Slowest relaxation of exchange of quanta between equally spaced levels

N particles react by
A + C ⇌ 2B, k = 9 forward, 1 back
A + D ⇌ B + C, k = 1 forward, 1 back
A + E ⇌ B + D, k = 9 forward, 1 back
A + E ⇌ 2C, k = 1 forward, 1 back
B + D ⇌ 2C, k = 1 forward, 9 back
B + E ⇌ C + D, k = 1 forward, 1 back
C + E ⇌ 2D, k = 9 forward, 1 back
at rates k·nn′/N, or k·n(n − 1)/N for like reactants. Bound the master equation's least nonzero decay rate Δ, over all compositions, as N → ∞.

All bounds are rounded outwards (lower ones down, upper ones up). The percentage width comes from the printed bounds.

Write dp/dt = −Hp/N. Detailed balance holds at A:B:C:D:E = 1:3:1:3:1, so H is similar to a sum of positive terms hᵢⱼ, one for each pair of particles. It conserves n(B) + 2n(C) + 3n(D) + 4n(E). Two particles: H = [[9,−2], [−9,2]] on AC,BB; H = [[1,−1], [−1,1]] on AD,BC; H = [[10,−1,−2], [−9,2,−18], [−1,−1,20]] on AE,BD,CC; H = [[1,−1], [−1,1]] on BE,CD; H = [[9,−2], [−9,2]] on CE,DD; and H = 0 on any other pair. So a pair term has norm 21.

Upper bounds. The fractions obey a′ = −9ac − ad − 10ae + b² + bc + bd + c², b′ = 18ac + ad + 9ae − 2b² − bc − 2bd − be + 9c² + cd, c′ = −9ac + ad + 2ae + b² − bc + 2bd + be − 20c² − cd − 9ce + d², d′ = −ad + 9ae + bc − 2bd + be + 9c² − cd + 18ce − 2d², e′ = −10ae + bd − be + c² + cd − 9ce + d². Near an equilibrium, linear observables are eigenfunctions up to an error of order 1/√N, so each nonzero eigenvalue x of the linearized dynamics is at least Δ. Among the species present, its matrix is minus the Jacobian. For absent species it is instead minus the rate matrix of one such particle in that background, which counts as lost when a reaction leaves two of them. A search for equilibria with low x gave these examples. By composition A:B:C:D:E,
1:0:0:0:0 has [[0,0,0,0,0], [0,0,0,0,0], [0,0,9,0,0], [0,0,0,1,0], [0,0,0,0,10]], x²(x − 1)(x − 9)(x − 10) = 0, so Δ ≤ 1.
0:0:0:0:1 has [[10,0,0,0,0], [0,1,0,0,0], [0,0,9,0,0], [0,0,0,0,0], [0,0,0,0,0]], x²(x − 1)(x − 9)(x − 10) = 0, so Δ ≤ 1.
1296:648:36:18:1 has [[352,−1350,10944,648,12960], [−675,2665,−23346,−36,−11016], [304,−1297,13779,−2592,−2916], [9,−1,−1296,2700,−12960], [10,−17,−81,−720,13932]]/1999, so Δ ≤ 1.102.
1:3:1:3:1 has [[22,−10,4,−2,10], [−30,20,−36,4,−6], [4,−12,64,−12,4], [−6,4,−36,20,−30], [10,−2,4,−10,22]]/9, x²(9x − 28)(x − 4)(3x − 28) = 0, so Δ ≤ 28/9.
1:6:4:24:16 has [[220,−40,−5,−5,10], [−240,92,−108,7,−3], [−20,−72,343,−57,28], [−120,28,−342,113,−87], [160,−8,112,−58,52]]/51, x²(14739x³ − 236980x² + 1097265x − 1369450) = 0, so Δ ≤ 2.016.

Lower bounds. H² sums products of pair terms that coincide (≥ 0), share one particle (T) or are disjoint (R ≥ 0). If T + tR ≥ κH for n particles and some fixed t, averaging over the n-subsets of N particles gives T + tR(n − 3)/(N − 3) ≥ κH(N − 2)/(n − 2). For large N the left side is at most H², so Δ ≥ κ/(n − 2). For n = 3, κ is the least generalized eigenvalue away from the zero mode. On the classes of connected states on which H acts, leaving out repeated spectra:
AAC,ABB: H = [[18,−2], [−18,2]], T = [[162,−18], [−162,18]], κ = 9
AAD,ABC,BBB: H = [[2,−1,0], [−2,10,−6], [0,−9,6]], T = [[2,−10,6], [−20,55,−30], [18,−45,24]], κ² − 5κ − 5 = 0, κ = (5 − 3√5)/2
AAE,ABD,ACC,BBC: H = [[20,−1,−2,0], [−18,3,−18,−2], [−2,−1,38,−2], [0,−1,−18,4]], T = [[200,−11,−56,6], [−198,14,−288,26], [−56,−16,884,−60], [54,13,−540,28]], 32κ³ − 992κ² + 4569κ + 21402 = 0, κ = −2.812
ABE,ACD,BBD,BCC: H = [[11,−1,−2,−2], [−1,11,−2,−2], [−9,−9,6,−18], [−1,−1,−2,22]], T = [[29,0,−8,14], [0,39,−6,−24], [−36,−27,24,−90], [7,−12,−10,100]], 48κ³ − 520κ² + 1768κ − 1869 = 0, κ = 2.123
ACE,ADD,BBE,BCD,CCC: H = [[28,−2,−2,−1,−6], [−9,4,0,−1,0], [−9,0,4,−1,0], [−9,−2,−2,4,−54], [−1,0,0,−1,60]], T = [[526,−40,−40,−12,−348], [−180,10,20,3,108], [−180,20,10,3,108], [−108,6,6,48,−2268], [−58,4,4,−42,2400]], (2κ + 5)(14κ³ − 835κ² + 11216κ − 10044) = 0, κ = −5/2
That proves nothing.
For n = 4, t = 1, κ is the least generalized eigenvalue away from the zero mode. On the worst classes of connected states on which H acts, leaving out repeated spectra:
AAAE,AABD,AACC,ABBC,BBBB: H = [[30,−1,−2,0,0], [−27,4,−18,−2,0], [−3,−1,56,−2,0], [0,−2,−36,13,−12], [0,0,0,−9,12]], T + R = [[600,−22,−112,6,0], [−594,30,−576,6,24], [−168,−32,2416,−114,24], [162,6,−2052,228,−168], [0,18,324,−126,120]], 14κ⁴ − 1013κ³ + 19450κ² − 76888κ − 382824 = 0, κ = −2.762
AABE,AACD,ABBD,ABCC,BBBC: H = [[21,−1,−2,−2,0], [−1,21,−2,−2,0], [−18,−18,7,−18,−3], [−2,−2,−2,40,−6], [0,0,−1,−18,9]], T + R = [[258,0,−30,−42,18], [0,278,−28,−80,18], [−270,−252,74,−342,66], [−42,−80,−38,1130,−222], [54,54,22,−666,120]], 1012κ⁴ − 53952κ³ + 831005κ² − 3224472κ − 8780208 = 0, κ = −1.794
AADE,ABCE,ABDD,ACCD,BBBE,BBCD,BCCC: H = [[22,−1,−2,−2,0,0,0], [−2,30,−2,−2,−6,−2,−6], [−18,−9,8,−18,0,−2,0], [−2,−1,−2,41,0,−2,−3], [0,−9,0,0,9,−1,0], [0,−9,−2,−18,−3,9,−54], [0,−1,0,−1,0,−2,63]], T + R = [[300,−30,−34,−46,6,10,12], [−60,687,−42,−56,−162,−32,−318], [−306,−189,70,−414,60,24,216], [−46,−28,−46,1138,12,−66,−192], [18,−243,20,36,66,2,108], [90,−144,24,−594,6,160,−2646], [4,−53,8,−64,12,−98,2820]], κ = −1.401
That proves nothing.

Lower bounds on Δ as n grows. Knabe's version uses only the n-particle gap ε and the pair term's norm, and the other columns are κ/(n − 2):
n | largest matrix | gap ε of H ≥ | Knabe (ε − 21)/(n − 2) | t = 0 | t = 1 | t = 100 | seconds
3 | 5 | 2.291 | none | fails (≈ −2.8) | fails (≈ −2.8) | fails (≈ −2.8) | 0.05
4 | 8 | 3.137 | none | fails (≈ −1.4) | fails (≈ −1.4) | fails (≈ −1.3) | 0.05
5 | 12 | 4.066 | none | fails (≈ −0.91) | fails (≈ −0.79) | fails (≈ −0.41) | 0.06
7 | 24 | 6 | none | fails (≈ −0.25) | fails (≈ −0.083) | 0.169 | 0.2
10 | 55 | 8.957 | none | 0.164 | 0.313 | 0.521 | 0.5
15 | 150 | 13.86 | none | 0.460 | 0.592 | 0.737 | 2

So 0.737 ≤ Δ ≤ 1, a width of 26% of the upper bound. A worst state (uncertified) at n = 15, t = 100 has mean composition 66:28:1:5:<1%, against 100:0:0:0:0% for the nearest tied best equilibrium above.